Contact forces on a line: energy bounds for AAABC with masses 1 : 2 : 3

Particles on a continuous line, at zero total momentum, have H = Σpᵢ²/2mᵢ − Σgᵢⱼ δ(xᵢ − xⱼ), with ħ = 1, masses m_A = 1, m_B = 2 and m_C = 3, and couplings g_AA = 3, g_AB = 3, g_AC = −1 and g_BC = 2. Like particles are bosons. Bound the bottom E of the spectrum of AAABC, and test its stability.

Bounds given as decimals are rounded outwards (lower ones down, upper ones up), and decimal values of ε down. Percentages come from the printed numbers.

Pairs. If the kinetic energy is shared out as Σaᵢⱼpᵢⱼ², with pᵢⱼ conjugate to xᵢ − xⱼ, each attractive pair contributes at least −g²/4a. With μ the reduced mass, the naive a = 1/(8μ) drops the pairs' overall motion, and Hall and Post's a = (mᵢ + mⱼ)/(2μΣm) does not. Their optimized version also mixes spectators' momenta into each pᵢⱼ (particles are numbered alphabetically). Percentages are gaps to the best upper bound, relative to its size.
The attractive pairs AA, AB and BC get a = (1/4, 3/16, 5/48) and E ≥ 3 × (−9) + 3 × (−12) − 48/5 = −363/5 (177%), or a = (1/4, 9/32, 25/96) and E ≥ 3 × (−9) + 3 × (−8) − 96/25 = −1371/25 (109%). With p₁₂ = (p₁ − p₂)/2, p₁₄ = (p₁ − p₄)/2 − (7/55)(p₂ + p₃) − (5/22)p₅ and p₄₅ = (p₄ − p₅)/2 + (13/41)(p₁ + p₂ + p₃), the shares can be a = (0.4570, 0.3994, 0.3273), rounded down, and E ≥ −34.73 (32%).

Orderings. Cut space into the orderings of the particles, and split each contact's g into shares y and y′ for the two orderings that meet there. In one ordering, give the particles numbers u that step up by y from left to right. Completing the squares |∂ᵢΨ + 2mᵢuᵢΨ|², with Σmu shifted to 0, absorbs those shares and leaves the energy ε = −2[Σmu² − (Σmu)²/Σm], so E ≥ min ε. One choice is y = g/2. Another is Barta's, 2mᵢuᵢ = −∂ᵢ ln ψ for ψ = exp(−Σκᵢⱼ|xᵢ − xⱼ|) with κ = μg, and then ε is ψ's local energy. Mirror images are counted together.
Here κ = 3/2 (AA), 2 (AB), −3/4 (AC) and 12/5 (BC).
ordering | ε for y = g/2 | 2mu from ψ | its ε
AAABC | −60 | −17/4, −5/4, 7/4, 18/5, 3/20 | −1167/80
AAACB | −75/4 | −17/4, −5/4, 7/4, −93/20, 42/5 | −2607/80
AABAC | −33 | −17/4, −5/4, −2/5, 23/4, 3/20 | −2111/80
AABCA | −115/4 | −17/4, −5/4, −2/5, 33/20, 17/4 | −1547/80
AACAB | −27/4 | −17/4, −5/4, −63/20, 1/4, 42/5 | −2331/80
AACBA | −15 | −17/4, −5/4, −63/20, 22/5, 17/4 | −2027/80
ABAAC | −591/16 | −17/4, −22/5, 11/4, 23/4, 3/20 | −547/16
ABACA | −199/16 | −17/4, −22/5, 11/4, 33/20, 17/4 | −2171/80
ACAAB | −19 | −17/4, −33/20, −11/4, 1/4, 42/5 | −495/16
BAAAC | −195/4 | −42/5, −1/4, 11/4, 23/4, 3/20 | −3039/80
Halving is limited by AAABC, where u = (0, 3/2, 3, 9/2, 11/2) and E ≥ −2[285/2 − 30²/8] = −60 (129%). Barta's choice is limited by BAAAC, and gives E ≥ −3039/80 (45%).

Best shares. Maximizing min ε, with y + y′ ≥ g at each contact, is a convex problem, whose solution is rounded here. The last column compares its multipliers with the orderings' probabilities in the best one-term trial state, each rounded so that they add up to 1.
ordering | y | ε | probability
AAABC | 1.5, 1.5, 1.03, −0.72 | −26.76 | 0.173 / 0.219
AAACB | 1.5, 1.5, −2.59, 2.72 | −26.76 | 0.080 / <0.001
AABAC | 1.5, 1.43, 1.97, −2.45 | −26.74 | 0.279 / 0.281
AABCA | 1.5, 1.15, 0.57, 1.45 | −26.80 | <0.001 / <0.001
AACAB | 1.5, −0.48, 1.59, 1.14 | −26.82 | <0.001 / <0.001
AACBA | 1.5, −0.24, 1.44, 1.87 | −26.82 | <0.001 / <0.001
ABAAC | 1.78, 1.57, 1.5, −2.5 | −26.85 | 0.272 / 0.281
ABACA | 1.64, 1.85, −0.5, 1.5 | −26.77 | <0.001 / <0.001
ACAAB | 1.59, −0.49, 1.5, 1.36 | −26.68 | <0.001 / <0.001
BAAAC | 1.22, 1.5, 1.5, −2.59 | −26.76 | 0.196 / 0.219
So E ≥ −26.85, and with six decimals in y, E ≥ −26.78 (2.1%, 0.09 s).

Upper bounds. The state exp(−Σ c × gap between neighbours) is continuous if each rate c depends only on the two groups that the gap separates, and an ordering then has weight Π1/c, as does its mirror image.
Barta's ψ has c = 17/4 (A|AABC), 42/5 (B|AAAC), 3/20 (C|AAAB), 11/2 (AA|ABC), 173/20 (AB|AAC), 59/10 (AC|AAB) and 15/4 (BC|AAA), and the weighted mean of its ε gives E ≤ −23.69. Rates (4.9, 6.3, 0.0027, 7, 7, 4.9, 6.3) give −26.20, and a sum of six such terms gives −26.22 (6.6 s).

Result. The same method bounds the fragments, whose energies are the break-up thresholds. For the whole cluster, −26.78 ≤ E ≤ −26.22. The thresholds obey E(AAAB) ≥ −26.25, E(AABC) ≥ −12.05, E(AAA) + E(BC) ≥ −11.40 and E(AAB) + E(AC) ≥ −11.01, and the rest are no lower than the last, so stability is not proved.